Ground state of 6 logarithmic charges on the interval (−2, 3) beside 3 fixed charges

6 classical unit charges move on the interval (−2, 3), with the pair energy −ln|x − x′|. Each also has the energy U(x) = −5 ln|x + 2| − 2 ln|x| − 2 ln|x − 3|, from a charge 5 fixed at −2, a charge 2 fixed at 0 and a charge 2 fixed at 3. Find the lowest energy E₀, and how many charges lie on each side of 0.

Bounds, including the cost of any other n, are rounded outwards (lower ones down, upper ones up). Gaps come from the printed bounds.

With the order fixed, and the number n of charges left of 0, every term is convex, so the energy lies above its tangent plane and a stationary point is that sector's minimum. Following Stieltjes, let y = Π(x − x_i). The force on x_i from the other mobile charges is y″/(2y′), and must equal U′ = −5/(x + 2) − 2/x − 2/(x − 3). So (x³ − x² − 6x)y″ + (18x² − 26x − 24)y′ vanishes at all 6 zeros of y, and is a multiple of y. The leading power fixes the factor as 138x + λ, with λ still free.

Moving 138xy to the left leaves a tridiagonal eigenvalue problem for λ:
1 ↦ −138x
x ↦ −120x² − 26x − 24
x² ↦ −100x³ − 54x² − 60x
x³ ↦ −78x⁴ − 84x³ − 108x²
x⁴ ↦ −54x⁵ − 116x⁴ − 168x³
x⁵ ↦ −28x⁶ − 150x⁵ − 240x⁴
x⁶ ↦ −186x⁶ − 324x⁵
The leading minors of λ minus this matrix, by the three-term recursion, are
λ
λ² + 26λ − 3312
λ³ + 80λ² − 9108λ − 178848
λ⁴ + 164λ³ − 13188λ² − 1224720λ + 20746368
λ⁵ + 280λ⁴ − 7268λ³ − 3802848λ² − 1969920λ + 4750202880
λ⁶ + 430λ⁵ + 21772λ⁴ − 7018488λ³ − 401480640λ² + 20327086080λ + 443657502720
λ⁷ + 616λ⁶ + 92680λ⁵ − 5509056λ⁴ − 1640984112λ³ − 19848875904λ² + 4242366627840λ + 39426454978560

The last has 7 real roots. Each gives a y with a different n, as isolating its zeros in interval arithmetic shows, so every sector is covered. Σx and E use the unrounded zeros.
λ | Σx | zeros | n | E, at least
−317.421 | −4.694 | −1.482, −1.185, −0.891, −0.611, −0.363, −0.161 | 6 | −4.0081
−227.785 | −1.492 | −1.415, −1.083, −0.759, −0.46, −0.209, 2.434 | 5 | −19.4861
−146.673 | 1.405 | −1.334, −0.959, −0.601, −0.282, 1.999, 2.582 | 4 | −30.7688
−74.023 | 3.999 | −1.234, −0.806, −0.401, 1.58, 2.203, 2.657 | 3 | −38.3496
−9.188 | 6.315 | −1.106, −0.597, 1.187, 1.811, 2.317, 2.703 | 2 | −42.6053
50.2 | 8.436 | −0.916, 0.842, 1.429, 1.952, 2.393, 2.735 | 1 | −43.790309
108.89 | 10.532 | 0.576, 1.09, 1.595, 2.058, 2.453, 2.761 | 0 | −41.9088
Each sector attains its E, so −43.790309 ≤ E₀ ≤ −43.790308, with n = 1. Any other n costs at least 1.1 more. For n = 1, y ≈ x⁶ − 8.436x⁵ + 25.27x⁴ − 27.90x³ − 5.022x² + 29.47x − 14.09.

Cluster bounds, for comparison. Averaging over all subsets of m charges, E is 30/(m(m − 1)) times the mean energy of a subset in the weaker field tU, with t = (m − 1)/5. The same equation gives a subset's minimum. The last column is the gap per pair, relative to the unit coupling.
m | t | best positions | minimum | factor | lower bound | gap
2 | 1/5 | −0.857, 2.425 | −3.42059 | 15 | −51.309 | 50%
3 | 2/5 | −0.89, 1.54, 2.596 | −9.65826 | 5 | −48.292 | 30%
4 | 3/5 | −0.904, 1.163, 2.034, 2.668 | −18.51716 | 5/2 | −46.293 | 17%
5 | 4/5 | −0.912, 0.963, 1.67, 2.263, 2.709 | −29.90901 | 3/2 | −44.864 | 7.2%